Ternary alloy on the breathing pyrochlore lattice: how to share the energy among clusters

The infinite breathing pyrochlore lattice has sites (0,0,0), (2,2,0), (2,0,2), (0,2,2), repeated with periods (5,5,0), (5,0,5) and (0,5,5), with metric R² = x² + y² + z². Each site holds an atom X, Y or Z. An X or Y has the energy −μ, and a pair of them has V, labelled by its symmetry class and species. Z has no energy.

class | R² | example | pairs per site
1 | 8 | (0,0,0) to (2,2,0) | 3/2
2 | 18 | (−3,−3,0) to (0,0,0) | 3/2

Bound the ground-state energy per site, E₀, for (V₁_XX, V₁_YY, V₁_XY, V₂_XX, V₂_YY, V₂_XY, μ_X, μ_Y) = (−5, 1, 1, 3, 2, 2, 1, 6), (6, 2, −3, 4, 2, 3, 5, 4) and (12, 2, 4, 3, 5, 1, 5, 17).

With θ and P the fractions of sites and of ordered pairs that hold those species, the energy per site is E = (3/2)V₁_XX P₁_XX + (3/2)V₁_YY P₁_YY + 3V₁_XY P₁_XY + (3/2)V₂_XX P₂_XX + (3/2)V₂_YY P₂_YY + 3V₂_XY P₂_XY − μ_X θ_X − μ_Y θ_Y. If a cluster's energy ε averages to E over its symmetry images, then E₀ ≥ min ε. Equal shares divide each coefficient by the number of such terms in the cluster. Optimized shares, from a linear program, move weight between terms that are congruent under the lattice's symmetries. Consistent marginals also allow differences of congruent products that are not in H, which average to zero too. Every bound is checked exactly on all states. The clusters need not be nested, and a site's letter also stands for its value.

sites | cluster | terms in θ_X, θ_Y, P₁_XX, P₁_YY, P₁_XY, P₂_XX, P₂_YY, P₂_XY | states up to symmetry
4 | a (−3,−3,0), b (0,0,0), c (2,0,2), d (0,2,2) | 4, 4, 3, 3, 6, 1, 1, 2 | 54
5 | a (0,−3,−3), b (−3,0,−3), c (−3,−3,0), d (0,0,0), e (2,2,0) | 5, 5, 1, 1, 2, 6, 6, 12 | 162
7 | a (0,−3,−3), b (−3,0,−3), c (−3,−3,0), d (0,0,0), e (2,2,0), f (2,0,2), g (0,2,2) | 7, 7, 6, 6, 12, 6, 6, 12 | 495

For (−5, 1, 1, 3, 2, 2, 1, 6), take species Y at (2,0,2); species Z at (0,0,0), (2,2,0), (0,2,2); otherwise species X, with periods (10,0,0), (0,10,0), (0,0,10) (16-site cell). Its moments (θ_X, θ_Y, P₁_XX, P₁_YY, P₁_XY, P₂_XX, P₂_YY, P₂_XY) are (3/4, 1/16, 3/4, 0, 0, 1/2, 0, 1/16), so E₀ ≤ −33/8. The table gives a lowest state of each cluster under equal shares, and its lower bounds. Gaps, in brackets, are relative to the ordering energy (a uniformly random configuration’s energy minus this one’s), −7/6 + 33/8 = 71/24. Consistent marginals gain nothing over optimized shares on these clusters.

sites | lowest state | equal | optimized
4 | ZXXX | −33/4 (139%) | −17/4 (4.2%)
5 | ZYYXX | −44/5 (158%) | −33/8
7 | ZZYXXXX | −59/7 (145%) | −33/8

So E₀ = −33/8. On 4 sites equal shares pick ZXXX, which, averaged over the cluster's symmetries, gives ⟨aˣ⟩ = 0 but ⟨cˣ⟩ = 1 (aˣ is 1 if a holds X, and otherwise 0), although these are congruent.

For (6, 2, −3, 4, 2, 3, 5, 4), take species X where 2x + y ≡ 2, 9 mod 10; species Y for 1, 4, 7; otherwise species Z (8-site cell). Its moments are (1/4, 3/8, 0, 1/12, 1/8, 1/12, 1/4, 0), so E₀ ≤ −19/8. Gaps, in brackets, are relative to the ordering energy, −2/3 + 19/8 = 41/24. Consistent marginals gain nothing over optimized shares on these clusters.

sites | lowest state | equal | optimized
4 | ZXYY | −21/4 (168%) | −7/2 (66%)
5 | ZZYYX | −33/5 (247%) | −33/7 (137%)
7 | ZZYYXXY | −51/14 (74%) | −19/8

So E₀ = −19/8. On 4 sites equal shares pick ZXYY, which gives ⟨aʸ⟩ = 0 but ⟨cʸ⟩ = 1.

For (12, 2, 4, 3, 5, 1, 5, 17), take species Z where x + y ≡ 0 mod 5; otherwise species Y (4-site cell). Its moments are (0, 3/4, 0, 1/2, 0, 0, 1/2, 0), so E₀ ≤ −15/2. Gaps, in brackets, are relative to the ordering energy, −2 + 15/2 = 11/2. Consistent marginals gain nothing over optimized shares on these clusters.

sites | lowest state | equal | optimized
4 | YZYY | −47/4 (77%) | −8 (9.1%)
5 | YYYZY | −197/20 (43%) | −15/2
7 | XYYZYYY | −269/28 (38%) | −15/2

So E₀ = −15/2. On 4 sites equal shares pick YZYY, which gives ⟨bʸ⟩ = 0 but ⟨cʸ⟩ = 1.

The linear programs for the two largest clusters took 0.07 s on 5 sites and 0.2 s on 7 sites.